Thermal correlation of the spin-½ XY ferromagnet on the diamond chain with cross bonds at T = 8

The infinite diamond chain with cross bonds has sites A, B and C in each cell (x). With a bare letter meaning cell 0, the bonds of type 1 are the translates of A–B, A–B(−1), A–C and A–C(−1); those of type 2 are the translates of B–C. Each site has Pauli matrices X, Y, Z, and H is the sum of −XᵢXⱼ − YᵢYⱼ over bonds of type 1 and −(1/2) XᵢXⱼ − (1/2) YᵢYⱼ over bonds of type 2. Bound ⟨X₁X₂⟩, where spin 1 is on A and spin 2 is on B, in any equilibrium state at temperature T = 8 that has all of H's symmetries.

Bounds are rounded outwards (lower ones down, upper ones up), unless marked "about". Gaps come from the printed numbers.

In equilibrium no local operator a can lower the free energy, which gives the energy–entropy balance ⟨a†[H,a]⟩/T ≥ ⟨a†a⟩ ln(⟨a†a⟩/⟨aa†⟩). The right side is convex, and so at least its tangent (1 + t)⟨a†a⟩ − c⟨aa†⟩ whenever c ≥ eᵗ.

Number the nearby sites 3 = B(−1), 4 = C, 5 = C(−1), 6 = A(1). Then [H, X₁] = 2iZ₁Y₂ + 2iZ₁Y₃ + 2iZ₁Y₄ + 2iZ₁Y₅ and [H, Z₁] = 2iY₁X₂ − 2iX₁Y₂ + 2iY₁X₃ − 2iX₁Y₃ + 2iY₁X₄ − 2iX₁Y₄ + 2iY₁X₅ − 2iX₁Y₅, and so on. Symmetry, with complex conjugation, reduces the averages needed below to m₁ = ⟨X₁X₂⟩, m₂ = ⟨Z₁Z₂⟩, m₃ = ⟨X₂X₄⟩, m₄ = ⟨X₁X₆⟩, m₅ = ⟨X₂X₃⟩ and m₆ = ⟨X₂X₅⟩. Each inequality is scaled to whole numbers.

For a lower bound:
a = Z₁ has ⟨a†a⟩ = 1, ⟨aa†⟩ = 1 and ⟨a†[H,a]⟩ = 16m₁, and with t = 0, c = 1 gives m₁ ≥ 0.
So m₁ ≥ 0.

For an upper bound:
a = X₁X₂ + Y₁Y₂ + Z₁Z₂ has ⟨a†a⟩ = 3 − 4m₁ − 2m₂, ⟨aa†⟩ = 3 − 4m₁ − 2m₂ and ⟨a†[H,a]⟩ = 28m₁ − 4m₃ − 8m₄ − 8m₅ − 8m₆, and with t = 0, c = 1 gives 7m₁ − m₃ − 2m₄ − 2m₅ − 2m₆ ≥ 0.
a = X₂ − X₁ − iY₁Z₂ + iZ₁Y₂ has ⟨a†a⟩ = 4 − 8m₁ − 4m₂, ⟨aa†⟩ = 4 + 4m₂ and ⟨a†[H,a]⟩ = −8 + 44m₁ + 8m₂ − 4m₃ − 8m₄ − 8m₅ − 8m₆, and with t = −1/4, c = 11/14 gives −12 + 161m₁ + 100m₂ − 7m₃ − 14m₄ − 14m₅ − 14m₆ ≥ 0.
a = Z₂ + iX₁Y₂ − iY₁X₂ − Z₁ has ⟨a†a⟩ = 4 + 8m₁ − 4m₂, ⟨aa†⟩ = 4 − 8m₁ − 4m₂ and ⟨a†[H,a]⟩ = 16 + 68m₁ − 16m₂ + 12m₃ + 8m₄ + 8m₅ + 8m₆, and with t = 1, c = 11/4 gives 10 − 59m₁ − 10m₂ + 3m₃ + 2m₄ + 2m₅ + 2m₆ ≥ 0.
Added with weights 3, 1, 10, these make 88 − 408m₁ + 20m₃ ≥ 0. As no m exceeds 1 in size, m₁ ≤ 9/34, about 0.265.

Imposing this for every a on k connected sites, at 12 equally spaced t up to ±0.6875, with stationarity and positive density matrices on k + 1 sites, is a semidefinite program. Gaps are relative to a 14-site cluster's uncertified 0.13.
k | shapes of k sites | unknown averages | m₁ ≥ | m₁ ≤ | gap | time
1 | 2 | 4 | −0.001 | 1.000 | 770% | 0.3 s
2 | 2 | 10 | 0.074 | 0.211 | 105% | 0.2 s
3 | 4 | 52 | 0.101 | 0.169 | 52% | 2 s

At k = 3, the range is [−0.621, 0.619] without the balance inequalities, [0.101, 0.370] with only the negative t, [0.085, 0.170] with only the positive t, and [0.100, 0.174] with four t up to ±0.5625. Leaving out stationarity gives [0.101, 0.170]. At other temperatures, with the t spaced to suit, it is [0.030, 0.034] at T = 32, [0.057, 0.073] at T = 16, [0.151, 0.413] at T = 4 and [0.191, 0.604] at T = 2.